Ising chain of four spins with a uniform cavity mode

With Pauli matrices X, Y, Z, and no cut-off on the quanta, whose energy is the unit,
H = h + a†a + gV(a + a†), g = 0.3,
h = 0.25(Z₁ + Z₂ + Z₃ + Z₄) − 0.5(Z₁Z₂ + Z₂Z₃ + Z₃Z₄),
V = X₁ + X₂ + X₃ + X₄.
Enclose the lowest energy E.

Bounds, which may include a small safety margin, are rounded outwards (lower ones down, upper ones up). Gaps come from the printed numbers.

h has the lowest level −2.500. With |A|² = A†A, dropping |a + gV|² leaves h − 0.09V² ≥ −2.954, where
V² = 4 + 2(X₁X₂ + X₁X₃ + X₁X₄ + X₂X₃ + X₂X₄ + X₃X₄).
The bound ignores the commutators
C = [h, V] = 0.5i(Y₁ + Y₂ + Y₃ + Y₄) − i(Y₁Z₂ + Z₁Y₂ + Y₂Z₃ + Z₂Y₃ + Y₃Z₄ + Z₃Y₄),
D = [V, C] = −Z₁ − Z₂ − Z₃ − Z₄ − 4(Y₁Y₂ − Z₁Z₂ + Y₂Y₃ − Z₂Z₃ + Y₃Y₄ − Z₃Z₄),
C†C = 7 − Z₁ − Z₄ − 2(Z₂ + Z₃) + 2(X₁X₂ + Z₁Z₃ + X₂X₃ + Z₂Z₄ + X₃X₄) + 0.5(Y₁Y₂ + Y₁Y₄ + Y₂Y₃ + Y₃Y₄) + 2.5(Y₁Y₃ + Y₂Y₄) − Y₁Y₂Z₃ − Z₁Y₂Y₃ − Y₁Z₂Y₄ − Z₁Y₂Y₄ − Y₁Y₃Z₄ − Y₁Z₃Y₄ − Y₂Y₃Z₄ − Z₂Y₃Y₄ − 2(Y₁Z₂Y₃ + Y₂Z₃Y₄) + 2(Y₁Z₂Y₃Z₄ + Y₁Z₂Z₃Y₄ + Z₁Y₂Y₃Z₄ + Z₁Y₂Z₃Y₄).

Eigenstates have ⟨[H, Va]⟩ = ⟨(C − V)a − gV²⟩ = 0. Adding cg times this and its adjoint turns the square into |a + g(1 − c)V − gcC|², and leaves h − g²[(1 + c²)V² − c(1 − c)D + c²C†C]. Its lowest level, a lower bound on E for any c, is at least −2.796 at c = 0.15, −2.777 at 0.2, −2.776 at 0.25, −2.791 at 0.3 and −2.871 at 0.4 (near the best of eleven values tried, 10 ms in all). For c = 0.25 the operator is
h − 0.095625V² + 0.016875D − 0.005625C†C = −0.421875 + 0.23875(Z₁ + Z₄) + 0.244375(Z₂ + Z₃) − 0.2025(X₁X₂ + X₂X₃ + X₃X₄) − 0.0703125(Y₁Y₂ + Y₂Y₃ + Y₃Y₄) − 0.4325(Z₁Z₂ + Z₂Z₃ + Z₃Z₄) − 0.19125(X₁X₃ + X₁X₄ + X₂X₄) − 0.0140625(Y₁Y₃ + Y₂Y₄) − 0.01125(Z₁Z₃ + Z₂Z₄) − 0.0028125Y₁Y₄ + 0.005625(Y₁Y₂Z₃ + Z₁Y₂Y₃ + Y₁Z₂Y₄ + Z₁Y₂Y₄ + Y₁Y₃Z₄ + Y₁Z₃Y₄ + Y₂Y₃Z₄ + Z₂Y₃Y₄) + 0.01125(Y₁Z₂Y₃ + Y₂Z₃Y₄) − 0.01125(Y₁Z₂Y₃Z₄ + Y₁Z₂Z₃Y₄ + Z₁Y₂Y₃Z₄ + Z₁Y₂Z₃Y₄).

The adiabatic bound works with the coordinate q = (a + a†)/2 instead. The zero-point energy of an oscillator of frequency κ gives a†a ≥ (1 − κ²)q² − (1 − κ)/2, and what is left can be minimized at each q. The lowest level of h + 0.6qV is concave in q, so it lies above its chords, and its slope is at most 2.4 in size. At q = 0, ±0.2, …, ±1.4 it is at least −2.501, −2.531, −2.623, −2.776, −2.987, −3.254, −3.571, −3.928. With κ = 0.5 the worst piece is −2.143 − 1.055q + 0.75q² − 0.25, at q ≈ 0.703, so E ≥ −2.765. A finer and wider grid gives −2.757 at κ = 0.5, and a coherent state at q = 0 gives E ≤ −2.499.

Ritz gives −2.626 with 1 quantum, −2.656 with 2, −2.66868 with 4 and −2.6694195 with 8. From below, E ≥ x if every 16×16 pivot Fₙ = h + n − x − (n + 1)g²VFₙ₊₁⁻¹V is positive, where a completed square shows Fₙ ≥ n/2 for large n. With that and Ritz at 18 quanta, E is in [−2.6694201, −2.6694200] (40 ms). Relative to the shift from h's level (≈ 0.169) the gaps are 168% (square), 63% (commutator) and 52% (adiabatic).

uncertified means | h | V² | D | C†C
lowest level at c = 0 | −2.38 | 6.40 | 17.43 | 13.87
at c = 0.25 | −2.39 | 6.24 | 17.14 | 13.83
Ritz state, with ⟨a†a⟩ ≈ 0.14 | −2.31 | 5.55 | 15.38 | 16.51

As g varies, with the lower bounds on the left:
g | square | commutator (c) | adiabatic (κ) | E | coherent state
0.075 | −2.523 | −2.514 (0.2) | −2.516 (0.97) | [−2.508, −2.507] | −2.499
0.15 | −2.595 | −2.555 (0.2) | −2.553 (0.9) | [−2.533, −2.532] | −2.499
0.225 | −2.729 | −2.634 (0.2) | −2.626 (0.75) | [−2.581, −2.580] | −2.499
0.3 | −2.954 | −2.776 (0.25) | −2.757 (0.5) | [−2.670, −2.669] | −2.499
0.45 | −3.963 | −3.700 (0.2) | −3.969 (0.1) | [−3.534, −3.533] | −3.488
0.6 | −6.106 | −5.959 (0.1) | −6.372 (0.05) | [−5.891, −5.890] | −5.881